A spin-5 Bose gas with collision energies 7, 9, 6, 2, 0, 3: bounds for all particle numbers

N bosons of spin f = 5 share one spatial mode, so each has 11 states. With n_F the number of pairs of total spin F = 0, 2, 4, 6, 8, 10,
H = 7 n₀ + 9 n₂ + 6 n₄ + 2 n₆ + 3 n₁₀.
Bound the ground-state energy E_N for every N, and the energy per pair e = lim 2E_N/N².

Bounds are rounded outwards (lower ones down, upper ones up), and the certificate's constant and x_F terms down. Gaps and percentages come from the printed numbers, and pair fractions are rounded to sum to 1.

The energy per pair is linear in the fractions x_F of pairs with each F, and any condensate bounds it from above. In one Zeeman state the x_F are squared Clebsch–Gordan coefficients, and the energies are about 3 for |5⟩, 1.579 for |4⟩, 1.913 for |3⟩, 2.942 for |2⟩, 3.762 for |1⟩ and 3.757 for |0⟩. The lowest has x = (0, 0, 0, 0, 9/19, 10/19) and the energy 30/19. Among all superpositions of two Zeeman states, the following have the two lowest interior minima. The state √p |5⟩ + √(1 − p) |3⟩ has 3 p² + (3089/1615) (1 − p)² + (54/19) p(1 − p), which is at most 1.796 at p = 0.237. The state √p |5⟩ + √(1 − p) |2⟩ has at most 3 p² + 2.9425 (1 − p)² + (24/19) p(1 − p), which is at most 1.802 at p = 0.494. A search over all 11 amplitudes finds nothing below the best of these, so e ≤ 1.579, with x ≈ (0, 0, 0, 0, 0.474, 0.526).

For k = 1, …, 10, the rank-k multipole's square, N + 2 Σ R_k(F) n_F with the 6j symbol R_k(F) = 11{5 5 F; 5 5 k}, isn't negative. So G_k = Σ R_k(F) x_F ≥ −1/(N − 1), which tends to 0. Minimizing over the x_F under such conditions bounds e from below. Start from e ≥ 0 at x₈ = 1, and each time impose the violated one that gains most. Bounds come from the unrounded minima.
1. G₂ = (390 x₀ + 277 x₂ + 60 x₄ − 149 x₆ − 174 x₈ + 225 x₁₀)/390 is −29/65 there. Imposing G₂ ≥ 0 gives e ≥ 1.308, at x₈ = 75/133 and x₁₀ = 58/133. In its place, G₃ (which was −0.34) would give 0.942.
2. G₃ = (−2730 x₀ − 1232 x₂ + 805 x₄ + 1036 x₆ − 924 x₈ + 900 x₁₀)/2730 is −0.0471 there. Imposing G₃ ≥ 0 gives e ≥ 1.434, at x₆ ≈ 0.070, x₈ ≈ 0.498 and x₁₀ ≈ 0.432.
All 10 now hold. As Σ x_F = 1,
7 x₀ + 9 x₂ + 6 x₄ + 2 x₆ + 3 x₁₀ ≥ 1.4335 + 1.18 G₂ + 2.68 G₃ + 7.0665 x₀ + 7.9378 x₂ + 3.5947 x₄,
so for every N, 1.4335 N(N − 1) − 3.86 N ≤ 2E_N ≤ (30/19) N(N − 1). This certificate is rounded. The unrounded one, which isn't printed, proves the stronger 1.434.

Unrounded, the best condensate has, for k ≤ 8, G₁ ≈ 0.53, G₂ ≈ 0.092, G₃ ≈ 0.013, G₄ ≈ 0.15, G₅ ≈ 0.23, G₆ ≈ 0.17, G₇ ≈ 0.080, G₈ ≈ 0.023. With its energy rounded up to 1.579, the excess of 0.1455 over 1.4335 comes from the certificate's terms (multiplier times value in the unrounded state), led by 1.18·0.0923 for G₂ (75%) and 2.68·0.0132 for G₃ (24%). The other 1% is rounding.

Any q of the bosons have at least the q-particle ground energy, so that energy per pair also bounds e. It can be taken for the plain H, or after subtracting the best multiples of the G_k.
q | levels | e ≥, plain | e ≥, with G_k | gap | time
2 | 6 | 0.000 | 1.434 | 11% | <1 ms
3 | 18 | 0.789 | 1.434 | 11% | 50 ms
4 | 55 | 1.052 | 1.434 | 11% | 0.1 s
6 | 338 | 1.263 | 1.434 | 11% | 0.4 s
Gaps are shares of 65/22 − 1.579, the gain over the mean pair energy. So 1.434 ≤ e ≤ 1.579, with the lower bound from the unrounded certificate. With the energy capped at that upper bound, the linear program proves that the optimal condensate has x₀ ≤ 0.020 and a spin per boson, √(30 G₁), of 3.33 to 4.01.

At finite N, the bounds on E_N are:
N | ≥ (same certificate) | ≥ (linear program at this N) | ≤ (diagonalization) | ≤ (condensate)
5 | 4.6 | 5.7 | 11.9 | 15.8
6 | 9.9 | 10.8 | 19.0 | 23.7
8 | 24.6 | 24.9 | 37.9 | 44.3
9 | 34.2 | 34.2 | 49.8 | 56.9
12 | 71.4 | 71.5 | 94.8 | 104.3